Sturmian bounds for Li₉H₆³²⁺ as a centred cube with a larger concentric octahedron

Nucleus 1 (charge 3) is at the origin; nuclei 2–9 (charge 3) are 0.48 from the origin along (±1,±1,±1); nuclei 10–15 (charge 1) are 0.72 from the origin along ±x, ±y and ±z. They are held fixed. An electron in ℝ³, at distances r₁, …, r₁₅ from them, has H = −½Δ − 3/r₁ − … − 3/r₉ − 1/r₁₀ − … − 1/r₁₅ in atomic units. We enclose its ground energy E.

Bounds are rounded outwards (lower ones down, upper ones up), and the ratios Mv/v up for E's lower bound and down for its upper one. Gaps and percentages of −E come from the printed bounds.

The point group Oh makes the sites within {2–9} and {10–15} equivalent. The table gives the distances Rᵢⱼ, the potential of the other charges Zⱼ, and ⟨H⟩ (rounded up) in each nucleus's own 1s orbital. Distances, overlaps and matrices are shown rounded, but used unrounded.
site | to 1 | to 2–9 | to 10–15 | Σ Zⱼ/Rᵢⱼ | 1s energy
1 | – | 0.48 (×8) | 0.72 (×6) | 58.3 | −55.6
2 | 0.48 | 0.554 (×3), 0.784 (×3), 0.96 | 0.591 (×3), 1.07 (×3) | 45.0 | −46.2
10 | 0.72 | 0.591 (×4), 1.07 (×4) | 1.02 (×4), 1.44 | 40.3 | −25.3
Site 1 gives E ≤ −55.6, and merging all 33 units of charge gives E ≥ −544.5.

In the inner product of −½Δ + k²/2, k/rᵢ = Σₙ Pᵢₙ/n, where Pᵢₙ projects on the n² Sturmians of shell n about site i (hydrogen orbitals, all with exponent k). So H ≥ −k²/2 exactly when K = Σ ZᵢPᵢₙ/n is at most k (Birman–Schwinger). Past shell N, replacing 1/n by 1/(N+1) raises K and gives a lower bound on E, while replacing it by 0 gives an upper bound. As Σₙ Pᵢₙ = 1, either leaves a finite matrix.

For N = 1, K ≤ 16.5 + ½Σ ZᵢPᵢ₁, and that sum's nonzero eigenvalues are those of Mᵢⱼ = S(Rᵢⱼ)Zⱼ, with the overlap S(R) = (1+kR)e^(−kR). For a positive v, the top one lies between the least and greatest (Mv)ᵢ/vᵢ (Collatz–Wielandt). At k = 18.3, S(0.48) = 0.0015 and the rest are under 0.0005. With v = 1 the greatest ratio is 3.037. So K ≤ 16.5 + 3.037/2 ≤ 18.3, and E ≥ −167.445.
For the upper bound, K ≥ Σ ZᵢPᵢ₁. At k = 6, S(0.48) = 0.218, S(0.554) = 0.156, S(0.591) = 0.131, S(0.72) = 0.071, S(0.784) = 0.052, S(0.96) = 0.021, S(1.02) = 0.016, S(1.07) = 0.012 and S(1.44) = 0.0017. Here are M, with its columns summed over equivalent sites, and a v:
M | 1 | 2–9 | 10–15 | v | Mv/v
1 | 3 | 5.227 | 0.425 | 5 | 6.221
2 | 0.653 | 4.929 | 0.429 | 3 | 6.160
10 | 0.212 | 1.714 | 1.065 | 1 | 7.269
So K reaches 6.160 ≥ 6, and E ≤ −18.

More shells, with k tuned, give these bounds in interval arithmetic. Only functions invariant under Oh are needed, as the ground state is positive.
N | functions | tail 33/(N+1) | lower | upper | gap/(−E) | time
1 | 3 | 33/2 | −163 | −18 | 239% | 20 ms
2 | 8 | 11 | −86.4 | −31.4 | 91% | 20 ms
3 | 15 | 33/4 | −65.8 | −43.6 | 37% | 20 ms
4 | 25 | 33/5 | −61.9 | −53.1 | 15% | 20 ms
6 | 59 | 33/7 | −60.86 | −60.07 | 1.3% | 20 ms
8 | 114 | 11/3 | −60.76 | −60.58 | 0.30% | 30 ms
12 | 306 | 33/13 | −60.714 | −60.663 | 0.084% | 90 ms
16 | 643 | 33/17 | −60.704 | −60.683 | 0.035% | 0.4 s
20 | 1164 | 11/7 | −60.701 | −60.689 | 0.020% | 1.8 s
From N = 12 to 20 the gap falls like N^−2.8. The upper bound passes site 1's −55.6 by N = 6. An uncertified Ritz calculation in 531 Gaussians gives −60.692.

A cut only misprices the weight beyond it. Here, uncertified, are the N = 20 trial state's weights ⟨Pᵢₙ⟩ in percent, the Gaussians' ⟨1/rᵢ⟩ = −∂E/∂Zᵢ, and the same derivative of the N = 2 lower bound.
site | n=1 | 2 | 3 | 4 | 5 | 6 | 7 | n>7 | ⟨1/rᵢ⟩ | at N=2
1 | 38.3 | 41.1 | 17.2 | 2.5 | 0.4 | 0.1 | 0.2 | 0.2 | 4.17 | 7.73
2 | 3.5 | 13.4 | 29.9 | 33.7 | 15.9 | 2.4 | 0.3 | 0.9 | 2.06 | 4.71
10 | 0.2 | 1.8 | 9.3 | 24.3 | 32.3 | 21.9 | 7.5 | 2.7 | 1.38 | 4.08
So ⟨−½Δ⟩ ≈ −60.69 + 3×4.17 + 24×2.06 + 6×1.38 ≈ 9.5. Cutting only some sites from 16 shells to 2 drops the lower bound from −60.71 to −73.49 for {2–9} (21% of −E), −65.78 for {10–15} (8.4%) and −60.78 for {1} (0.12%).

Changing the charge of {1}, at N = 16:
charge | E
0.75 | [−52.406, −52.389]
1.5 | [−54.957, −54.941]
2.25 | [−57.709, −57.692]
3 | [−60.704, −60.683]
3.75 | [−63.989, −63.958]
4.5 | [−67.614, −67.564]
E is concave in it, with slope −⟨1/r₁⟩. So the chords from 3 to 2.25 and 3.75 prove 3.9 ≤ ⟨1/r₁⟩ ≤ 4.41.